Replacing the long-range repulsion in a C₁₂H₈ hydrocarbon with one square and two hexagons by a short-range lower bound

The molecule is C₁₂H₈, with the SMILES C1=Cc2c1ccc1ccccc21. Its 12 carbons, numbered in that order, have one π orbital each, and the 14 bonds are 1–2–…–12, 1–4, 3–12 and 7–12. The Hamiltonian is H = −t Σ hᵢⱼ + U Σ nᵢ↑nᵢ↓ + Σ Vᵢⱼ(nᵢ − 1)(nⱼ − 1), where hᵢⱼ = Σσ (c†ᵢσ cⱼσ + h.c.) hops along a bond. Here t = 2.4 eV and U = 11.13 eV. The geometry is idealized as flat, with bonds of 1.4 Å and regular rings. The last sum has each pair of atoms once. At r Å apart, Vᵢⱼ is the Mataga–Nishimoto form U/(1 + Ur/14.4) rounded to 0.01 eV, which at the shortest distances gives 5.35 eV at 1.40 Å, 4.40 eV at 1.98 Å and 3.87 eV at 2.425 Å.

E₀ is the lowest energy of this finite Pariser–Parr–Pople model with 12 π electrons. How much of the repulsion can a short-range model keep, while staying below it as an operator?

Bounds are rounded outwards (lower ones down, upper ones up), and the uniform repulsion W is rounded down. Errors come from the printed numbers.

Up to one-body terms the repulsion is ½Σᵢⱼ Vᵢⱼnᵢnⱼ, with Vᵢᵢ = U. Some of its rows are:
atom 1: 11.13, 5.35, 4.40, 5.35, 3.60, 2.81, 2.68, 2.13, 1.94, 2.06, 2.54, 3.10
atom 2: 5.35, 11.13, 5.35, 4.40, 3.10, 2.68, 2.81, 2.26, 2.13, 2.39, 3.10, 3.60
atom 3: 4.40, 5.35, 11.13, 5.35, 3.87, 3.52, 3.87, 2.88, 2.62, 2.88, 3.87, 5.35
atom 4: 5.35, 4.40, 5.35, 11.13, 5.35, 3.87, 3.52, 2.62, 2.27, 2.34, 2.88, 3.87
atom 5: 3.60, 3.10, 3.87, 5.35, 11.13, 5.35, 3.87, 2.88, 2.34, 2.27, 2.62, 3.52
atom 6: 2.81, 2.68, 3.52, 3.87, 5.35, 11.13, 5.35, 3.87, 2.88, 2.62, 2.88, 3.87

Put xᵢ = nᵢ − 1, so that Σxᵢ = 0; all eigenvalues below are on such neutral vectors. If V − W is positive semidefinite on them, dropping ½x·(V − W)x can only lower the energy. This is Onsager's argument, and it leaves the repulsion W and a one-body potential. The simpler model's ground state, tried in the full H, also gives an upper bound. A uniform on-site W can be as large as V's least eigenvalue, 4.414 eV, whose charge pattern is (0.18, −0.21, 0.42, −0.35, 0.23, −0.24, 0.40, −0.19, 0.15, −0.15, 0.23, −0.47). With W = 4.41 eV, the dropped term's mean in H's numerical ground state is spread over V's eigenvectors as follows.

eigenvalue v | ⟨x²⟩ along it | ½(v − 4.41)⟨x²⟩
4.414 | 0.5932 | 0.001
4.711 | 0.5242 | 0.079
5.019 | 0.4777 | 0.145
5.199 | 0.4466 | 0.176
5.500 | 0.4285 | 0.234
6.144 | 0.3597 | 0.312
6.536 | 0.2450 | 0.260
8.072 | 0.2130 | 0.390
9.048 | 0.1949 | 0.452
11.663 | 0.1256 | 0.455
16.307 | 0.0625 | 0.372

A small semidefinite program then chooses, for each of three ranges, a W that is positive semidefinite on neutral vectors and makes that mean nearly least, and V − W ⪰ 0 is checked exactly after rounding. The longest-ranged W is not shown. The table has each entry where some W isn't 0.

atom or pair | V | W on-site | W up to one bond
1 | 11.13 | 4.68 | 6.50
2 | 11.13 | 5.24 | 7.01
3 | 11.13 | 3.81 | 5.94
4 | 11.13 | 4.26 | 5.45
5 | 11.13 | 4.40 | 6.81
6 | 11.13 | 5.66 | 6.89
7 | 11.13 | 3.09 | 5.47
8 | 11.13 | 5.90 | 5.91
9 | 11.13 | 3.79 | 6.98
10 | 11.13 | 5.34 | 6.33
11 | 11.13 | 4.19 | 6.08
12 | 11.13 | 4.62 | 6.13
1–2 | 5.35 | 0 | 1.26
1–4 | 5.35 | 0 | 0.52
2–3 | 5.35 | 0 | 0.89
3–4 | 5.35 | 0 | 0.50
3–12 | 5.35 | 0 | 0.87
4–5 | 5.35 | 0 | 0.74
5–6 | 5.35 | 0 | 1.46
6–7 | 5.35 | 0 | 0.72
7–8 | 5.35 | 0 | 0.41
7–12 | 5.35 | 0 | 0.74
8–9 | 5.35 | 0 | 1.13
9–10 | 5.35 | 0 | 1.13
10–11 | 5.35 | 0 | 0.81
11–12 | 5.35 | 0 | 0.78

Each interacting model's energy is certified by Barta's inequality in Lieb's cone of spin-reflection-positive states, in about 8.1 s. The best determinant found, which breaks spin symmetry with |n↑ − n↓| up to 0.69, gives −21.560 eV, which is 2.285 eV above the last row's upper bound. Errors are measured from that bound, as shares of this correlation energy.

W | largest eigenvalue of V − W | dropped term's mean in H's state | Σ⟨nᵢ↑nᵢ↓⟩ in the simpler model | E₀ ≥ | E₀ ≤ | lower bound's error
none (Hartree) | 16.31 | 10.971 | 3.00 | −38.391 | −20.061 | 637%
uniform on-site | 11.90 | 2.876 | 2.14 | −27.102 | −23.391 | 143%
on-site | 11.72 | 2.627 | 2.10 | −26.821 | −23.428 | 130%
up to one bond | 8.37 | 0.964 | 1.94 | −24.879 | −23.766 | 45%
up to two bonds | 4.43 | 0.433 | 1.88 | −24.294 | −23.828 | 20%
all of V | 0.00 | 0.000 | 1.84 | −23.846 | −23.845 | –

Cutting V off in the fluctuations x, while keeping the one-body potential, isn't safe. Taking U alone or U and the bonds' Vᵢⱼ as W leaves least eigenvalues of −6.72 and −8.81 eV in V − W, and gives energies of about −16.509 and −25.970 eV, the first of which is above E₀.